Two-electron density-matrix bounds for iminoborane (HBNH), (10e, 10o)

The model geometry is linear, with these bond lengths in Å: B–N 1.24; B–H1 1.18; N–H2 1.00. H is the Coulomb Hamiltonian of 10 electrons in the 10 natural orbitals of a ¹A₁ CASSCF/cc-pVDZ solution, with 2 inner orbitals (2 a₁) kept full. This finite model is defined by its integrals in double precision, and its lower bounds say nothing about the continuum.

Orbitals (C2v labels; main atomic weights):
1 (a₁): σ(B–N); N 2s 47%, B 2s 27%
2 (a₁): σ(B–H1); H1 1s 36%, B 2p 32%, B 2s 13%
3 (a₁): σ(B–N, N–H2); N 2p 55%, H2 1s 28%
4 (b₁), 5 (b₂): π(B–N); N 2p 70%, B 2p 30%
6 (b₁), 7 (b₂): π*(B–N); B 2p 61%, N 2p 28%, non-valence 11%
8 (a₁): σ*(B–N, B–H1); B 2s 52%, H1 1s 21%
9 (a₁): σ*(N–H2); H2 1s 53%, N 2p 21%
10 (a₁): σ*(B–N, B–H1); B 2p 47%, H1 1s 26%

The determinant Φ with occupations |2222200000⟩ lies at −80.2973 hartree. E is H's lowest singlet eigenvalue, in millihartree (mEh) from there, and −E will be called the correlation energy. How closely does each positivity condition bound E, and what does it forbid?

Energy bounds are rounded outwards (lower ones down, upper ones up). The gaps and percentages that follow come from the printed numbers, and are rounded down where marked ≥.

⟨H⟩ is linear in the one- and two-electron density matrices (the moments), so its minimum under conditions that every state obeys is a lower bound, here certified in interval arithmetic. The minimizing moments are called the optimum. With annihilators a, occupations n = a†a and their total N, ⟨B†B⟩ ≥ 0 for any linear combination B of monomials aa (D), a†a† (Q) or a†a (G). For aaa (T1) or a†aa (T2), the three-electron terms cancel in ⟨B†B + BB†⟩ ≥ 0. The moments are spin-invariant, and obey the sum rules ⟨X(N − 10)⟩ = ⟨XS_z⟩ = 0 for X = 1 or a†a. So the 10 electrons form 15 singlet and 30 triplet pairs, as do the 10 holes. The 890 distinct moments fill blocks of these sizes.
operators | A₁ | A₂ | B₁ | B₂
D, Q, spin 0 | 27 | 4 | 12 | 12
D, Q, spin 1 | 17 | 4 | 12 | 12
G, spin 0 | 44 | 8 | 24 | 24
G, spin 1 | 44 | 8 | 24 | 24
T1, spin 1/2 | 118 | 48 | 82 | 82
T1, spin 3/2 | 32 | 24 | 32 | 32
T2, spin 1/2 | 360 | 144 | 248 | 248
T2, spin 3/2 | 150 | 72 | 114 | 114

H couples Φ by V = 226 mEh to a function with occupations |2221111000⟩ that lies Δ = 1367 above it, so those two alone reach about Δ/2 − √(V² + Δ²/4) = −36. Full CI (5,180 ¹A₁ functions) gives a state Ψ with the leading weights |2222200000⟩ 0.929, |2221111000⟩ 0.013, |2220220000⟩ 0.0095, |2222002000⟩ 0.0095, |2202200020⟩ 0.0038, |1221210100⟩ 0.0037 and occupations 1.984, 1.981, 1.978, 1.954, 1.954, 0.045, 0.045, 0.025, 0.021, 0.012. Ψ proves E ≤ −146.805 and is numerically exact, so a lower bound's gap to that is its own slack. Among cheaper upper bounds, CISD (123 functions) gives −136.4, CISDT (583 functions) gives −136.9 and CISDTQ (1,791 functions) gives −146.44.

In the ladder, Pauli caps each spin orbital at one electron. An eigenvalue is the least value of a condition's mean square over B with coefficients of norm 1, and the last column has those below −10⁻⁵ of the next two conditions, at each optimum.
conditions | E ≥ | gap | gap over −E | seconds | eigenvalues
D | −8088 | 7941.195 | 5409% | 0.2 | Q −4.0, G −20
D+Pauli | −5311 | 5164.195 | 3518% | 0.3 | Q −1.0, G −6.0
DQ | −2076 | 1929.195 | 1314% | 0.3 | G −4.0, T1 −0.50
DG | −175.3 | 28.495 | 19% | 0.4 | Q −0.047, T1 −0.046
DQG | −167.1 | 20.295 | 14% | 0.5 | T1 −0.0079, T2 −0.012
DQG+T1 | −154.18 | 7.375 | 5.0% | 1.2 | T2 −0.0026
DQG+T2 | −147.554 | 0.749 | 0.51% | 8.8 | –
DQG+T1+T2 | −147.554 | 0.749 | 0.51% | 10 | –

D alone lets orbital 2 [σ(B–H1)] hold 4.80 electrons, and Pauli closes 35% of the D gap.

The D+Pauli optimum violates Q, for example on orbital 2 [σ(B–H1)]. For B = a†₂↑a†₂↓, B†B = (1−n₂↑)(1−n₂↓) = 1 − n₂↑ − n₂↓ + n₂↑n₂↓ has the mean 0.006 in Ψ, but −0.901 in that optimum. In all, Q closes 63% of the D+Pauli gap. Imposing this inequality alone gives E ≥ −5266, or 1.4% of the gain from Q.

The DQ optimum violates G, for example on orbitals 4 [π(B–N)] and 6 [π*(B–N)]. For B = a†₄↑a₆↑, B†B = (1−n₄↑)n₆↑ = n₆↑ − n₄↑n₆↑ has the mean 0.021 in Ψ, but −1.500 in that optimum. In all, G closes 99% of the DQ gap. Imposing this inequality alone gives E ≥ −1992, or 4.4% of the gain from G. All of G on these 2 orbitals gives E ≥ −1959, or 6.1% of that gain.

The DG optimum violates Q, for example on orbitals 4 [π(B–N)] and 6 [π*(B–N)]. Take B₁ = a†₆↑a†₆↓ and B₂ = a†₄↑a†₄↓.
rounded mean of | Ψ | DG
B₁†B₁ = (1−n₆↑)(1−n₆↓) = 1 − n₆↑ − n₆↓ + n₆↑n₆↓ | 0.966 | 0.966
B₂†B₂ = (1−n₄↑)(1−n₄↓) = 1 − n₄↑ − n₄↓ + n₄↑n₄↓ | 0.011 | 0.008
B₁†B₂ = a₆↓a₆↑a†₄↑a†₄↓ = a†₄↑a†₄↓a₆↓a₆↑ | −0.100 | −0.112
In the last column the cross term's size exceeds the Cauchy–Schwarz limit √(0.966×0.008) = 0.088. For B = B₁ + 7B₂, ⟨B†B⟩ = 0.966 + 49×0.008 − 14×0.112 = −0.210, against 0.105 in Ψ. In all, Q closes 29% of the DG gap. Imposing this 2×2 block alone gains next to nothing. All of Q on these 2 orbitals gains next to nothing.

The DQG optimum violates T1, for example on orbitals 4 [π(B–N)] and 6 [π*(B–N)]. For B = a₆↑a₄↓a₄↑ (braces are anticommutators), {B†, B} = n₄↑n₄↓n₆↑ + (1−n₄↑)(1−n₄↓)(1−n₆↑) = 1 − n₄↑ − n₄↓ − n₆↑ + n₄↑n₄↓ + n₄↑n₆↑ + n₄↓n₆↑ has the mean 0.0012 in Ψ, but −0.0010 in that optimum. In all, T1 closes 64% of the DQG gap. Imposing this inequality alone gains next to nothing. All of T1 on these 2 orbitals gains next to nothing.

The DQG optimum violates T2, for example on orbitals 1 [σ(B–N)], 4, 5 [π(B–N)] and 6, 7 [π*(B–N)]. Take B₁ = a†₁↓a₇↑a₆↑ and B₂ = a†₁↓a₅↑a₄↑.
rounded mean of | Ψ | DQG
{B₁†, B₁} = (1−n₁↓)n₆↑n₇↑ + n₁↓(1−n₆↑)(1−n₇↑) = n₁↓ − n₁↓n₆↑ − n₁↓n₇↑ + n₆↑n₇↑ | 0.9532 | 0.9529
{B₂†, B₂} = (1−n₁↓)n₄↑n₅↑ + n₁↓(1−n₄↑)(1−n₅↑) | 0.0059 | 0.0014
{B₁†, B₂} = [(1−n₁↓) + n₁↓]a†₆↑a†₇↑a₅↑a₄↑ = a†₆↑a†₇↑a₅↑a₄↑ | 0.0431 | 0.0473
In the last column the cross term's size exceeds the Cauchy–Schwarz limit √(0.9529×0.0014) = 0.0365. For B = B₁ − 15B₂, ⟨B†B + BB†⟩ = 0.9529 + 225×0.0014 − 30×0.0473 = −0.1511, against 0.9877 in Ψ. In all, T2 closes 96% of the DQG gap. Imposing this 2×2 block alone gains next to nothing. All of T2 on these 5 orbitals gives E ≥ −166.75, or 1.8% of the gain from T2.

T2 closes 90% of the DQG+T1 gap. Its eigenvalue −0.0026 at that optimum belongs to B = 0.22 a†₆↑a₈↑a₄↑ − 0.22 a†₇↑a₈↑a₅↑ − 0.17 a†₄↑a₆↑a₁↑ + 0.17 a†₅↑a₇↑a₁↑ − 0.16 a†₃↑a₉↑a₁↑ + …

The optima's moments, here and above, are uncertified. In this selection, n with no arrow counts both spins, and S is an orbital's spin.
rounded mean of | Ψ | DQG+T1+T2 | DQG+T1 | DQG | DQ
n₁ | 1.984 | 1.983 | 1.982 | 1.978 | 1.000
n₂ | 1.981 | 1.981 | 1.979 | 1.977 | 1.000
n₃ | 1.978 | 1.978 | 1.976 | 1.975 | 1.000
n₄, n₅ | 1.954 | 1.953 | 1.949 | 1.946 | 1.000
n₆, n₇ | 0.045 | 0.046 | 0.049 | 0.054 | 1.000
n₈ | 0.025 | 0.026 | 0.030 | 0.031 | 1.000
n₉ | 0.021 | 0.021 | 0.023 | 0.026 | 1.000
n₁₀ | 0.012 | 0.012 | 0.012 | 0.014 | 1.000
a†₆↑a†₆↓a₄↓a₄↑ | −0.100 | −0.101 | −0.102 | −0.102 | −0.600
a†₉↑a†₉↓a₃↓a₃↑ | −0.063 | −0.064 | −0.068 | −0.080 | −0.050
a†₈↑a†₈↓a₂↓a₂↑ | −0.045 | −0.045 | −0.047 | −0.044 | 0.157
S₄·S₆ | −0.012 | −0.012 | −0.013 | −0.012 | 1.497
S₄·S₅ | −0.005 | −0.005 | −0.006 | −0.007 | 0.000

So −147.554 ≤ E ≤ −146.805. CISD provably holds at least 136.4/167.1 ≥ 81.6% of the correlation energy by DQG, and 136.4/147.554 ≥ 92.4% by DQG+T1+T2.